Single positivity conditions for spinless fermions on a graph of six sites and eight bonds

The c are fermion operators, and n = c†c. There are N particles. Enclose the lowest eigenvalue E₀ of
  (a) H = 3n₁n₂ + 3n₁n₃ + 6n₁n₄ + 3n₂n₃ + 6n₂n₄ + 6n₃n₄ + 6n₄n₅ + 6n₅n₆ − (c†₁c₂ + c†₁c₃ + c†₁c₄ + c†₂c₃ + c†₂c₄ + c†₃c₄ + c†₄c₅ + c†₅c₆ + h.c.); N = 4
  (b) H = 4n₁n₂ + 4n₁n₃ + 4n₁n₄ + 4n₂n₃ + 4n₂n₄ + 4n₃n₄ + 4n₄n₅ + 4n₅n₆ − (c†₁c₂ + c†₁c₃ + c†₁c₄ + c†₂c₃ + c†₂c₄ + c†₃c₄ + c†₄c₅ + c†₅c₆ + h.c.); N = 2

Bounds are rounded outwards (lower ones down, upper ones up). Percentages come from the rounded numbers as printed.

(a) H is unchanged by complex conjugation and the site permutations (1 2 3) and (1 2). Average the ground state over the group that these generate, and write ≃ between operators that then have equal means. Then H ≃ −6c†₁c₂ − 6c†₁c₄ − 2c†₄c₅ − 2c†₅c₆ + 9n₁n₂ + 18n₁n₄ + 6n₄n₅ + 6n₅n₆. The aim is to write this as a constant plus positive multiples of operators P with ⟨P⟩ ≥ 0. Below, |A|² is A†A. The standard conditions D, Q and G are A†A for A made of cc, c†c† and c†c, while T1 and T2 are A†A + AA† for ccc and c†cc.

With inequalities on single sites and bonds, the operators are
  P₁ = Σn − 4 ≃ −4 + 3n₁ + n₄ + n₅ + n₆ (mean 0)
  P₂ = (1 − n₁)(1 − n₂) = 1 − n₁ − n₂ + n₁n₂ ≃ 1 − 2n₁ + n₁n₂ (Q)
  P₃ = |n₁(1 − n₂) − c†₁c₂|² = n₁ + n₂ − 2n₁n₂ − (c†₁c₂ + h.c.) ≃ 2n₁ − 2c†₁c₂ − 2n₁n₂
  P₄ = n₁n₄ (D)
  P₅ = (1 − n₁)(1 − n₄) = 1 − n₁ − n₄ + n₁n₄ (Q)
  P₆ = |n₁(1 − n₄) − c†₁c₄|² = n₁ + n₄ − 2n₁n₄ − (c†₁c₄ + h.c.) ≃ n₁ + n₄ − 2c†₁c₄ − 2n₁n₄
  P₇ = |n₁(1 − n₄) − 2c†₁c₄|² = n₁ + 4n₄ − 5n₁n₄ − (2c†₁c₄ + h.c.) ≃ n₁ + 4n₄ − 4c†₁c₄ − 5n₁n₄
  P₈ = n₄n₅ (D)
  P₉ = (1 − n₄)(1 − n₅) = 1 − n₄ − n₅ + n₄n₅ (Q)
  P₁₀ = |2n₄(1 − n₅) − c†₄c₅|² = 4n₄ + n₅ − 5n₄n₅ − (2c†₄c₅ + h.c.) ≃ 4n₄ + n₅ − 4c†₄c₅ − 5n₄n₅
  P₁₁ = (1 − n₅)(1 − n₆) = 1 − n₅ − n₆ + n₅n₆ (Q)
  P₁₂ = |5n₅(1 − n₆) − c†₅c₆|² = 25n₅ + n₆ − 26n₅n₆ − (5c†₅c₆ + h.c.) ≃ 25n₅ + n₆ − 10c†₅c₆ − 26n₅n₆
Then 30H ≃ 330P₁ + 450P₂ + 90P₃ + 386P₄ + 347P₅ + 64P₆ + 13P₇ + 96P₈ + 159P₉ + 15P₁₀ + 336P₁₁ + 6P₁₂ + 28, so E₀ ≥ 14/15 ≥ 0.9333.

Allowing triangles and tetrahedra too, the new operators are
  P₁₃ = |3n₄(1 − n₅) − c†₄c₅|² = 9n₄ + n₅ − 10n₄n₅ − (3c†₄c₅ + h.c.) ≃ 9n₄ + n₅ − 6c†₄c₅ − 10n₄n₅
  P₁₄ = |5n₄(1 − n₅) − c†₄c₅|² = 25n₄ + n₅ − 26n₄n₅ − (5c†₄c₅ + h.c.) ≃ 25n₄ + n₅ − 10c†₄c₅ − 26n₄n₅
  P₁₅ = |n₅(1 − n₆) − c†₅c₆|² = n₅ + n₆ − 2n₅n₆ − (c†₅c₆ + h.c.) ≃ n₅ + n₆ − 2c†₅c₆ − 2n₅n₆
  P₁₆ = |c†₁ + c†₂ + c†₃ + c†₄|² = 4 − n₁ − n₂ − n₃ − n₄ − (c†₁c₂ + c†₁c₃ + c†₁c₄ + c†₂c₃ + c†₂c₄ + c†₃c₄ + h.c.) ≃ 4 − 3n₁ − n₄ − 6c†₁c₂ − 6c†₁c₄
  P₁₇ = n₁n₂n₄ + (1 − n₁)(1 − n₂)(1 − n₄) = 1 − n₁ − n₂ − n₄ + n₁n₂ + n₁n₄ + n₂n₄ ≃ 1 − 2n₁ − n₄ + n₁n₂ + 2n₁n₄ (T1)
Then 32H ≃ 224P₁ + 298P₈ + 10P₉ + 256P₁₁ + 9P₁₃ + P₁₄ + 32P₁₅ + 32P₁₆ + 288P₁₇ + 214, so E₀ ≥ 107/16 = 6.6875.

For an upper bound, take the state (unnormalized; a ket lists its sites' occupations, and its own creation operators stand in the order of those sites):
  |110101⟩ + 7|110011⟩ + |101101⟩ + 5|101011⟩ + |100111⟩ − 2|011011⟩ − |010111⟩ on sites 1, 2, 3, 4, 5 and 6, with ⟨c†₁c₂⟩ = −11/82, ⟨c†₁c₃⟩ = 7/41, ⟨c†₁c₄⟩ = ⟨c†₂c₄⟩ = ⟨c†₃c₄⟩ = 7/82, ⟨c†₂c₃⟩ = 18/41, ⟨c†₄c₅⟩ = 6/41, ⟨c†₅c₆⟩ = 0, ⟨n₁n₂⟩ = 25/41, ⟨n₁n₃⟩ = 13/41, ⟨n₁n₄⟩ = 3/82, ⟨n₂n₃⟩ = 2/41, ⟨n₂n₄⟩ = ⟨n₄n₅⟩ = 1/41, ⟨n₃n₄⟩ = 1/82, ⟨n₅n₆⟩ = 40/41
This gives −2·(−11/82) − 2·(7/41) − 6·(7/82) − 2·(18/41) − 2·(6/41) = −72/41 from the hopping and 3·(25/41) + 3·(13/41) + 6·(3/82) + 3·(2/41) + 12·(1/41) + 6·(1/82) + 6·(40/41) = 384/41 from the interaction. So ⟨H⟩ = 312/41 ≤ 7.6098.

Hence 6.6875 ≤ E₀ ≤ 7.6098, a gap of 53% of the energy that the trial state gains by hopping (1.756). Numerically (uncertified) E₀ ≈ 7.5796, so the lower bound has 97% of the slack.

(b) Average as before. Then H ≃ −6c†₁c₂ − 6c†₁c₄ − 2c†₄c₅ − 2c†₅c₆ + 12n₁n₂ + 12n₁n₄ + 4n₄n₅ + 4n₅n₆.

With inequalities on single sites and bonds, the operators are
  P₁ = 2 − Σn ≃ 2 − 3n₁ − n₄ − n₅ − n₆ (mean 0)
  P₂ = n₁n₂ (D)
  P₃ = |n₁(1 − n₂) − c†₁c₂|² = n₁ + n₂ − 2n₁n₂ − (c†₁c₂ + h.c.) ≃ 2n₁ − 2c†₁c₂ − 2n₁n₂
  P₄ = n₁n₄ (D)
  P₅ = (1 − n₁)(1 − n₄) = 1 − n₁ − n₄ + n₁n₄ (Q)
  P₆ = |n₁(1 − n₄) − c†₁c₄|² = n₁ + n₄ − 2n₁n₄ − (c†₁c₄ + h.c.) ≃ n₁ + n₄ − 2c†₁c₄ − 2n₁n₄
  P₇ = n₄n₅ (D)
  P₈ = |n₄(1 − n₅) − 2c†₄c₅|² = n₄ + 4n₅ − 5n₄n₅ − (2c†₄c₅ + h.c.) ≃ n₄ + 4n₅ − 4c†₄c₅ − 5n₄n₅
  P₉ = |n₄(1 − n₅) − 3c†₄c₅|² = n₄ + 9n₅ − 10n₄n₅ − (3c†₄c₅ + h.c.) ≃ n₄ + 9n₅ − 6c†₄c₅ − 10n₄n₅
  P₁₀ = n₅n₆ (D)
  P₁₁ = |n₅(1 − n₆) − 2c†₅c₆|² = n₅ + 4n₆ − 5n₅n₆ − (2c†₅c₆ + h.c.) ≃ n₅ + 4n₆ − 4c†₅c₆ − 5n₅n₆
  P₁₂ = |n₅(1 − n₆) − 3c†₅c₆|² = n₅ + 9n₆ − 10n₅n₆ − (3c†₅c₆ + h.c.) ≃ n₅ + 9n₆ − 6c†₅c₆ − 10n₅n₆
Then 65H ≃ 181P₁ + 1170P₂ + 195P₃ + 1128P₄ + 42P₅ + 195P₆ + 445P₇ + 19P₈ + 9P₉ + 465P₁₀ + 7P₁₁ + 17P₁₂ − 404, so E₀ ≥ −404/65 ≥ −6.2154.

Allowing triangles and tetrahedra too, the new operators are
  P₁₃ = Σn − 2 ≃ −2 + 3n₁ + n₄ + n₅ + n₆ (mean 0)
  P₁₄ = (1 − n₄)(1 − n₅) = 1 − n₄ − n₅ + n₄n₅ (Q)
  P₁₅ = |n₄(1 − n₅) − c†₄c₅|² = n₄ + n₅ − 2n₄n₅ − (c†₄c₅ + h.c.) ≃ n₄ + n₅ − 2c†₄c₅ − 2n₄n₅
  P₁₆ = (1 − n₅)(1 − n₆) = 1 − n₅ − n₆ + n₅n₆ (Q)
  P₁₇ = |n₅(1 − n₆) − c†₅c₆|² = n₅ + n₆ − 2n₅n₆ − (c†₅c₆ + h.c.) ≃ n₅ + n₆ − 2c†₅c₆ − 2n₅n₆
  P₁₈ = |c₁ + c₂ − c₃ − c₄|² = n₁ + n₂ + n₃ + n₄ + (c†₁c₂ − c†₁c₃ − c†₁c₄ − c†₂c₃ − c†₂c₄ + c†₃c₄ + h.c.) ≃ 3n₁ + n₄ − 2c†₁c₂ − 2c†₁c₄
  P₁₉ = (n₁ + n₂ + n₃ + n₄ − 1)(n₁ + n₂ + n₃ + n₄ − 2) = 2 − 2n₁ − 2n₂ − 2n₃ − 2n₄ + 2n₁n₂ + 2n₁n₃ + 2n₁n₄ + 2n₂n₃ + 2n₂n₄ + 2n₃n₄ ≃ 2 − 6n₁ − 2n₄ + 6n₁n₂ + 6n₁n₄ (consecutive integers)
Then H ≃ 5P₇ + 4P₁₀ + P₁₃ + P₁₄ + P₁₅ + 2P₁₆ + P₁₇ + 3P₁₈ + 2P₁₉ − 5, so E₀ ≥ −5.

For an upper bound, take the state:
  |100100⟩ + 6|100010⟩ + 7|100001⟩ + |010100⟩ + 6|010010⟩ + 7|010001⟩ + |001100⟩ + 6|001010⟩ + 7|001001⟩ + 3|000110⟩ + 7|000101⟩ + |000011⟩ on sites 1, 2, 3, 4, 5 and 6, with ⟨c†₁c₂⟩ = ⟨c†₁c₃⟩ = ⟨c†₂c₃⟩ = 86/317, ⟨c†₁c₄⟩ = ⟨c†₂c₄⟩ = ⟨c†₃c₄⟩ = 67/317, ⟨c†₄c₅⟩ = 25/317, ⟨c†₅c₆⟩ = 147/317, ⟨n₁n₂⟩ = ⟨n₁n₃⟩ = ⟨n₂n₃⟩ = 0, ⟨n₁n₄⟩ = ⟨n₂n₄⟩ = ⟨n₃n₄⟩ = ⟨n₅n₆⟩ = 1/317, ⟨n₄n₅⟩ = 9/317
This gives −6·(86/317) − 6·(67/317) − 2·(25/317) − 2·(147/317) = −1262/317 from the hopping and 16·(1/317) + 4·(9/317) = 52/317 from the interaction. So ⟨H⟩ = −1210/317 ≤ −3.8170.

Hence −5 ≤ E₀ ≤ −3.8170, a gap of 30% of the energy that the trial state gains by hopping (3.981). Numerically E₀ ≈ −3.8212, so the lower bound has over 99% of the slack.